Cutting planes from counting electrons and coupling spins: 10 electrons in 8 orbitals of CoH(CN)⁻ with its Co–C bond stretched to 2.55 Å

CoH(CN)⁻, linear at the metal, with its Co–C bond stretched from 1.87 to 2.55 Å. It lies along z. Bond lengths in Å: Co–H 1.55; C–N 1.17. We keep 10 electrons in 8 localized ROHF/def2-SVP orbitals of the triplet, and freeze the other 32. Filled in the mean field: 1 = σ(Co–H), 2 = πx(C–N), 3 = dyz(Co), 4 = dxz(Co). Half filled: 5 = dz²(Co), 6 = dx²−y²(Co). Empty: 7 = σ*(Co–H), 8 = πx*(C–N).

H = Σ h_pq E_pq + ½ Σ (pq|rs)(E_pq E_rs − δ_qr E_ps), where E_pq = a_p†a_q + b_p†b_q, and a and b annihilate up and down electrons. Our bounds are for this finite model, defined by these rounded integrals, with h_pq = h_qp, (pq|rs) = (qp|rs) = (rs|pq) and all others zero. Repulsion integrals under 2 were replaced by their mean field. All energies are in millihartree.
h11 = −2957, h22 = −1963, h33 = −5378, h44 = −5379, h55 = −5013, h66 = −5320, h77 = −2924, h88 = −1677, h15 = −365, h17 = −130, h24 = −15, h28 = −158, h48 = −140, h57 = −939
(11|11) = 498, (11|22) = 114, (11|33) = 344, (11|44) = 344, (11|55) = 334, (11|66) = 331, (11|77) = 330, (11|88) = 122, (22|22) = 521, (22|33) = 164, (22|44) = 164, (22|55) = 161, (22|66) = 161, (22|77) = 178, (22|88) = 514, (33|33) = 910, (33|44) = 841, (33|55) = 786, (33|66) = 850, (33|77) = 420, (33|88) = 183, (44|44) = 910, (44|55) = 786, (44|66) = 850, (44|77) = 420, (44|88) = 183, (55|55) = 757, (55|66) = 769, (55|77) = 404, (55|88) = 179, (66|66) = 930, (66|77) = 416, (66|88) = 179, (77|77) = 327, (77|88) = 201, (88|88) = 550
(13|13) = 6, (14|14) = 6, (15|15) = 13, (16|16) = 2, (17|17) = 67, (27|27) = 2, (28|28) = 145, (34|34) = 34, (35|35) = 21, (36|36) = 35, (37|37) = 8, (45|45) = 21, (46|46) = 35, (47|47) = 8, (48|48) = 2, (56|56) = 37, (57|57) = 67, (67|67) = 10, (78|78) = 5
(11|15) = 38, (11|17) = −105, (11|28) = 15, (11|48) = 9, (11|57) = 20, (22|17) = 13, (22|28) = −51, (22|48) = −9, (22|57) = 6, (33|15) = 58, (33|17) = 38, (33|24) = 5, (33|28) = 30, (33|48) = 27, (33|56) = 17, (33|57) = 183, (33|67) = 5, (44|15) = 58, (44|17) = 38, (44|24) = 5, (44|28) = 30, (44|48) = 30, (44|56) = −17, (44|57) = 183, (44|67) = −5, (55|15) = 54, (55|17) = 35, (55|24) = 4, (55|28) = 29, (55|48) = 25, (55|57) = 171, (66|15) = 49, (66|17) = 42, (66|24) = 5, (66|28) = 29, (66|48) = 28, (66|57) = 173, (77|15) = 26, (77|17) = −26, (77|28) = 36, (77|48) = 9, (77|57) = 51, (88|15) = 2, (88|17) = 15, (88|28) = −10, (88|48) = −10, (88|57) = 9
(13|35) = 3, (13|36) = −4, (13|37) = 4, (14|45) = 3, (14|46) = 4, (14|47) = 4, (15|17) = −10, (15|48) = 2, (15|57) = 20, (16|67) = 3, (17|28) = 3, (17|57) = 15, (24|28) = −4, (24|57) = 2, (27|78) = 3, (28|57) = 3, (35|36) = −8, (35|37) = 7, (36|37) = −5, (45|46) = 8, (45|47) = 7, (46|47) = 5, (46|68) = 2, (48|57) = 8, (56|67) = 11

How far can a lower bound on the energy E of the lowest triplet be raised by linear inequalities that can be derived by hand, with no new matrix conditions? The variational 2-RDM (two-electron reduced density matrix) lower bound, or bootstrap, is a semidefinite program. Its unknowns are the one- and two-body moments (expectation values), and it minimizes ⟨H⟩ under conditions that the true state meets. The moments that it finds, the minimizer, need not be those of any state. They can be taken real, and averaged over spin rotations and the changes of orbitals' signs that leave H unchanged. For an open shell, averaging over rotations makes the program smaller but the bound weaker. We start with the sum rules ⟨N⟩ = 10, ⟨E_pq N⟩ = 10⟨E_pq⟩ and ⟨S²⟩ = 2, and with ⟨O†O⟩ ≥ 0 for every O that removes two electrons (the P condition), adds two (Q) or moves one (G). At each step we try several further conditions, and keep the cheapest that gains at least half as much as the best.

For orbital 1, say, n1 = E11, m1 = 2 − n1, q1 = n1 − 1, S1 is its spin, and z1, s1 and d1 project on zero, single and double occupation. A configuration lists the number of electrons in each orbital. The upper bound comes from a truncated configuration-interaction (CI) trial state, here CI in the configurations 22122100, 22121200, 20122102, 22120120, 22121110, 02122120, 20121202, 12122110, 02121220, 12121120, 12121210 and 21122101, at −21977.532. Its main configurations, with their weights rounded down, are 22122100 83.9%, 22121200 11.7%, 20122102 2.2%, 22120120 0.51%, 02122120 0.41%, 22121110 0.38%. We build several such states with the help of full CI, which is affordable here, and pick one with a small error. Full CI also guides the search, by showing how much is left to gain. Numbers are computed in floating point unless they are called proved. Proved bounds are rounded outwards. Unproved energies and gains can be off by 1 in their last digit, as we round them so that they add up. Working uses the printed numbers, an expectation value given without working uses the unrounded moments, and a 0 may be a small number rounded.

Step 1. P, Q and G give −21988.847, which leaves a gap of 11.315. We show a few of the moments, rounded, in units of 10⁻⁴. We mostly pick ones that differ a lot from the trial state's, or that a test below depends on.
moment | meaning | trial state | minimizer
d7 | σ*(Co–H) doubly occupied | 103 | 285
q3 | excess electrons in dyz(Co) | 0 | 4311
s3 | dyz(Co) singly occupied | 10000 | 5661
m1n7 | holes in σ(Co–H) times electrons in σ*(Co–H) | 222 | 580
m5n7 | holes in dz²(Co) times electrons in σ*(Co–H) | 268 | 1164
S6·S7 | spin correlation of dx²−y²(Co) and σ*(Co–H) | −19 | −157
E75² | a pair from dz²(Co) to σ*(Co–H) | −1318 | −2541
Against the trial state, the minimizer changes the terms of H that move no electrons by +16.89. Among the others, it saves most on moving a pair from dz²(Co) to σ*(Co–H) (−8.20), then an electron from dz²(Co) to σ*(Co–H) (−8.19), then a pair from σ(Co–H) to σ*(Co–H) (−3.01).

To find the numbered tests, we scan thousands of simple inequalities at the minimizer, and pick a few that it breaks, favouring short ones with a large estimated gain.

(1) An odd number of electrons in σ(Co–H), dz²(Co) and σ*(Co–H) leaves a net spin. With Y = m1 + m5 − n7 − 1 and T = S1 + S5 + S7, Y + 2Tz is odd, so its square is at least 1, and averaging over rotations gives 3Y² + 4T² ≥ 3.
⟨Y²⟩ = ⟨1 − m1 − m5 + 3 n7 + 2 z1 + 2 z5 + 2 d7 + 2 m1m5 − 2 m1n7 − 2 m5n7⟩ = 10000 − 314 − 1724 + 3(673) + 2(84) + 2(185) + 2(285) + 2(178) − 2(580) − 2(1164) = 7957
⟨T²⟩ = ⟨¾ s1 + ¾ s5 + ¾ s7 + 2 S1·S5 + 2 S1·S7 + 2 S5·S7⟩ = ¾(146) + ¾(1354) + ¾(103) + 2(−5) + 2(−22) + 2(−74) ≈ 1000
⟨3Y² + 4T² − 3⟩ = 3(7957) + 4(1000) − 30000 = −2129, which is impossible. The trial state gives 233.

(2) X = m1 + m5 − n7, or 4 less the electrons in σ(Co–H), dz²(Co) and σ*(Co–H), takes integer values, so X² ≥ X.
⟨X⟩ = ⟨m1 + m5 − n7⟩ = 314 + 1724 − 673 = 1365
⟨X²⟩ = ⟨m1 + m5 + n7 + 2 z1 + 2 z5 + 2 d7 + 2 m1m5 − 2 m1n7 − 2 m5n7⟩ = 314 + 1724 + 673 + 2(84) + 2(185) + 2(285) + 2(178) − 2(580) − 2(1164) = 687
⟨½X(X − 1)⟩ = ½(687) − ½(1365) = −339, which is impossible. The trial state gives 0.

(3) W = 2 S6·S7 + S5·S7 vanishes unless σ*(Co–H) has an unpaired electron. If only orbital 6 has one too, W ≥ −3/2, and if only 5 has, W ≥ −¾. If both have, W is ¾ in the quartet and −¾ ± ½√3 in the doublets. So, rounding down, W ≥ −(13/8) s7.
⟨(13/8) s7 + 2 S6·S7 + S5·S7⟩ = (13/8)(103) + 2(−157) + (−74) ≈ −221, which is impossible. The trial state gives 61. Mixing in 221/282 ≈ 78% of the trial state would repair it, so alone it can close at most that much of the gap.

A condition's cost is its number of Lagrange multipliers: one for an equation or inequality, and r(r + 1)/2 for each spin block with r rows, which makes 6304 for P, Q and G. Its gain is the rise in the bound when we add it and solve again.
condition | cost | gain
(1) alone | 1 | 1.101
(2) alone | 1 | 0.740
(3) alone | 1 | 0.301
(1), (2) and (3) | 3 | 1.299
(1) for every choice of orbitals | 56 | 1.423
(2) for every choice of orbitals | 56 | 0.740
(3) for every choice of orbitals | 336 | 0.308
We keep (1) alone, and the gap falls to 10.214.

Step 2.
moment | meaning | trial state | minimizer
d7 | σ*(Co–H) doubly occupied | 103 | 278
s3 | dyz(Co) singly occupied | 10000 | 5876
m1m5 | holes in σ(Co–H) times holes in dz²(Co) | 19 | 341
S2·S4 | spin correlation of πx(C–N) and dxz(Co) | 0 | 88
E75 | an electron from dz²(Co) to σ*(Co–H) | −447 | −848

(4) An orbital that is empty or doubly occupied acts as a spin ½ (Anderson's pseudospin), which adding a pair flips. W = ¼[(n1 − 1)(n5 − 1) + (E15² + E51²)] is a product of the pseudospins of σ(Co–H) and dz²(Co). It is ¼ or −¾ if neither is singly occupied, and otherwise 0. So W ≤ ¼(1 − s5).
⟨¼(1 − s5) − W⟩ = ⟨¼ m1 + ½ z5 − ¼ m1m5 − ½ E51²⟩ = ¼(295) + ½(178) − ¼(341) − ½(219) = −32, which is impossible. The trial state gives 5.5. So alone it can close at most 32/37.5 ≈ 85% of the gap.

(5) The spin of σ*(Co–H) can't pair fully with dyz(Co), dz²(Co) and dx²−y²(Co) at once. They have spin j ≤ 3/2, and its product with a spin ½ is at least −(j + 1)/2. So S7·(S3 + S5 + S6) ≥ −(5/4) s7.
⟨(5/4) s7 + S3·S7 + S5·S7 + S6·S7⟩ = (5/4)(116) + (−65) + (−69) + (−154) = −143, which is impossible. The trial state gives 46. So alone it can close at most 143/189 ≈ 76% of the gap.

(6) The spin of dxz(Co) can couple to πx(C–N) only while that holds one electron, and S2·S4 is −¾ in a singlet and ¼ in a triplet. So S2·S4 ≤ ¼ s2.
⟨¼ s2 − S2·S4⟩ = ¼(12) − 88 = −85, which is impossible. The trial state gives 0.8.

condition | cost | gain
(4) alone | 1 | 0.080
(5) alone | 1 | 0.120
(6) alone | 1 | 0.020
(2) alone | 1 | 0.007
(4), (5) and (6) | 3 | 0.165
(4) for every choice of orbitals | 56 | 0.080
(6) for every choice of orbitals | 56 | 0.227
(2) for every choice of orbitals | 56 | 0.007
The last addition has cut the gain of (2) from 0.740 to 0.007. We keep (5) alone, and the gap falls to 10.094.

Step 3.
moment | meaning | trial state | minimizer
d7 | σ*(Co–H) doubly occupied | 103 | 276
s3 | dyz(Co) singly occupied | 10000 | 5662
m2n7 | holes in πx(C–N) times electrons in σ*(Co–H) | 0 | 231
S2·S4 | spin correlation of πx(C–N) and dxz(Co) | 0 | 84
E75 | an electron from dz²(Co) to σ*(Co–H) | −447 | −837

(7) An odd number of electrons in πx(C–N), σ*(Co–H) and πx*(C–N) leaves a net spin. With Y = m2 − n7 − n8 + 1 and T = S2 + S7 + S8, Y + 2Tz is odd, so 3Y² + 4T² ≥ 3.
⟨Y²⟩ = ⟨1 + 3 m2 − n7 − n8 + 2 z2 + 2 d7 + 2 d8 − 2 m2n7 − 2 m2n8 + 2 n7n8⟩ = 10000 + 3(562) − 704 − 570 + 2(276) + 2(276) + 2(280) − 2(231) − 2(1106) + 2(97) = 9596
⟨T²⟩ = ⟨¾ s2 + ¾ s7 + ¾ s8 + 2 S2·S7 + 2 S2·S8 + 2 S7·S8⟩ = ¾(11) + ¾(152) + ¾(11) + 2(−5) + 2(−4) + 2(6) = 124.5
⟨3Y² + 4T² − 3⟩ = 3(9596) + 4(124.5) − 30000 = −714, which is impossible. The trial state gives 0.

(8) The spin of σ*(Co–H) can't pair fully with dz²(Co) and dx²−y²(Co) at once. They have spin j ≤ 1. So S7·(S5 + S6) ≥ −s7.
⟨s7 + S5·S7 + S6·S7⟩ = 152 + (−72) + (−126) = −46, which is impossible. The trial state gives 40. So alone it can close at most 46/86 ≈ 53% of the gap.

(9) While πx(C–N) holds one electron, the other orbitals have spin ½ or 3/2, to make 1 in all. Then S2·S = ½(S² + S2² − (S − S2)²) is 1 or −½. So S2·S ≤ s2.
⟨S2·S⟩ = ⟨¾ s2 + S1·S2 + S2·S3 + S2·S4 + S2·S5 + S2·S6 + S2·S7 + S2·S8⟩ = ¾(11) + 1 + 37 + 84 + 21 + 35 + (−5) + (−4) ≈ 177
⟨s2 − S2·S⟩ = 11 − 177 = −166, which is impossible. The trial state gives 3.4.

condition | cost | gain
(7) alone | 1 | 0.259
(8) alone | 1 | 0.065
(9) alone | 1 | 0.023
(7), (8) and (9) | 3 | 0.357
(9) for every choice of orbitals | 8 | 0.176
(7) for every choice of orbitals | 56 | 0.259
(6) for every choice of orbitals | 56 | 0.112
(4) for every choice of orbitals | 56 | 0.029
(8) for every choice of orbitals | 168 | 0.070
We keep (7) alone, and the gap falls to 9.835.

Step 4.
moment | meaning | trial state | minimizer
s3 | dyz(Co) singly occupied | 10000 | 5564
m2n7 | holes in πx(C–N) times electrons in σ*(Co–H) | 0 | 201
q3m4 | excess electrons in dyz(Co) times holes in dxz(Co) | 0 | 4177
S2·S7 | spin correlation of πx(C–N) and σ*(Co–H) | 0 | 20
E75 | an electron from dz²(Co) to σ*(Co–H) | −447 | −852
Against the trial state, the minimizer changes the terms of H that move no electrons by +16.94. Among the others, it saves most on moving an electron from dz²(Co) to σ*(Co–H) (−8.24), then a pair from dz²(Co) to σ*(Co–H) (−7.20), then an electron from σ(Co–H) to σ*(Co–H) (−2.87).

(10) The spin of σ*(Co–H) can couple to πx(C–N) only while that holds one electron. So S2·S7 ≤ ¼ s2.
⟨¼ s2 − S2·S7⟩ = ¼(26) − 20 = −13.5, which is impossible. The trial state gives 0.8.

(11) An odd number of electrons in πx(C–N), σ*(Co–H) and πx*(C–N) leaves a net spin. With Y = m2 − n7 − n8 + 1 and T = S2 − S7 + S8, Y + 2Tz is odd, so 3Y² + 4T² ≥ 3.
⟨Y²⟩ = ⟨1 + 3 m2 − n7 − n8 + 2 z2 + 2 d7 + 2 d8 − 2 m2n7 − 2 m2n8 + 2 n7n8⟩ = 10000 + 3(573) − 690 − 559 + 2(274) + 2(264) + 2(274) − 2(201) − 2(1104) + 2(129) = 9742
⟨T²⟩ = ⟨¾ s2 + ¾ s7 + ¾ s8 − 2 S2·S7 + 2 S2·S8 − 2 S7·S8⟩ = ¾(26) + ¾(161) + ¾(12) − 2(20) + 2(−3) − 2(5) ≈ 93
⟨3Y² + 4T² − 3⟩ = 3(9742) + 4(93) − 30000 = −402, which is impossible. The trial state gives 0.

(12) X = q3 + q6 − m4, the electrons in dyz(Co), dxz(Co) and dx²−y²(Co) less 4, takes integer values, so X² ≥ X.
⟨X⟩ = ⟨q3 + q6 − m4⟩ = 4414 + 1075 − 4323 = 1166
⟨X²⟩ = ⟨2 + m4 − s3 + 2 z4 − s6 − 2 q3m4 + 2 q3q6 − 2 m4q6⟩ = 20000 + 4323 − 5564 + 2(21) − 8918 − 2(4177) + 2(336) − 2(600) = 1001
⟨½X(X − 1)⟩ = ½(1001) − ½(1166) = −82.5, which is impossible. The trial state gives 0.

A triangle inequality says that the probabilities of an occupation pattern on three spin orbitals and of its opposite have a nonnegative sum.
condition | cost | gain
(10) alone | 1 | 0.020
(11) alone | 1 | 0.133
(12) alone | 1 | 0.084
(10), (11) and (12) | 3 | 0.232
(9) for every choice of orbitals | 8 | 0.188
(10) for every choice of orbitals | 56 | 0.217
(12) for every choice of orbitals | 56 | 0.084
(6) for every choice of orbitals | 56 | 0.217
(11) for every choice of orbitals | 168 | 0.259
all triangle inequalities | 1120 | 0.468
We keep (11) for every choice of orbitals, and the gap falls to 9.576.

Step 5.
moment | meaning | trial state | minimizer
q3 | excess electrons in dyz(Co) | 0 | 4419
s3 | dyz(Co) singly occupied | 10000 | 5568
m1n7 | holes in σ(Co–H) times electrons in σ*(Co–H) | 222 | 618
q6n7 | excess electrons in dx²−y²(Co) times electrons in σ*(Co–H) | 14 | 413
E75 | an electron from dz²(Co) to σ*(Co–H) | −447 | −843

(13) An odd number of electrons in σ(Co–H), dx²−y²(Co) and σ*(Co–H) leaves a net spin. With Y = m1 + q6 − n7 and T = S1 + S6 + S7, Y + 2Tz is odd, so 3Y² + 4T² ≥ 3.
⟨Y²⟩ = ⟨1 + m1 + n7 + 2 z1 − s6 + 2 d7 + 2 m1q6 − 2 m1n7 − 2 q6n7⟩ = 10000 + 330 + 664 + 2(84) − 8880 + 2(260) + 2(11) − 2(618) − 2(413) = 762
⟨T²⟩ = ⟨¾ s1 + ¾ s6 + ¾ s7 + 2 S1·S6 + 2 S1·S7 + 2 S6·S7⟩ = ¾(162) + ¾(8880) + ¾(144) + 2(23) + 2(−24) + 2(−124) = 6639.5
⟨3Y² + 4T² − 3⟩ = 3(762) + 4(6639.5) − 30000 = −1156, which is impossible. The trial state gives 728. So alone it can close at most 1156/1884 ≈ 61% of the gap.

condition | cost | gain
(13) alone | 1 | 0.156
(10) for every choice of orbitals | 56 | 0.052
(13) for every choice of orbitals | 168 | 0.156
all triangle inequalities | 1120 | 0.209
We keep (13) alone, and the gap falls to 9.420.

Erdahl's T1 condition is ⟨O†O + OO†⟩ ≥ 0 for any sum O of products of three annihilators. The three-body terms cancel. T2 is like T1, but for products of a creator followed by two annihilators. T2′ extends T2 by letting each of its two squares add its own single annihilators, on any of the same orbitals, to O.
These five additions cost 172, and close 17% of the gap. Leaving out each addition in turn would lose 0.437, 0.004, 0.077, 0.268 and 0.156. For comparison, P, Q and G would leave 6.069 with all of T1 at a cost of 15792, or 1.715 with all of T2′ at a cost of 164856. On top of all of T2′, our inequalities would still gain 0.002, so it doesn't imply them all.

For the member of the multiplet with Sz = S, which S₊ annihilates, instead of the average over rotations, P, Q and G alone would cost 18200 and leave an energy gap of 5.078.

For the conditions that we kept, the Lagrange multipliers write H as a constant plus terms with nonnegative expectation values (a sum-of-squares certificate, too long to print). Rounding them and the trial state, checking in exact arithmetic and rounding the result outwards proves −21986.953 ≤ E ≤ −21977.532.
Evaluating the certificate in the trial state shows where the remaining gap is, rounded so as to add up: 0.983 in P, 1.686 in Q, 6.415 in G, 0.186 in (1), 0.017 in (5), 0.002 in (11) for every choice of orbitals and 0.131 in (13). The other condition has under 0.001. Full CI gives −21978.684, so 1.152 of the gap is the trial state's own error.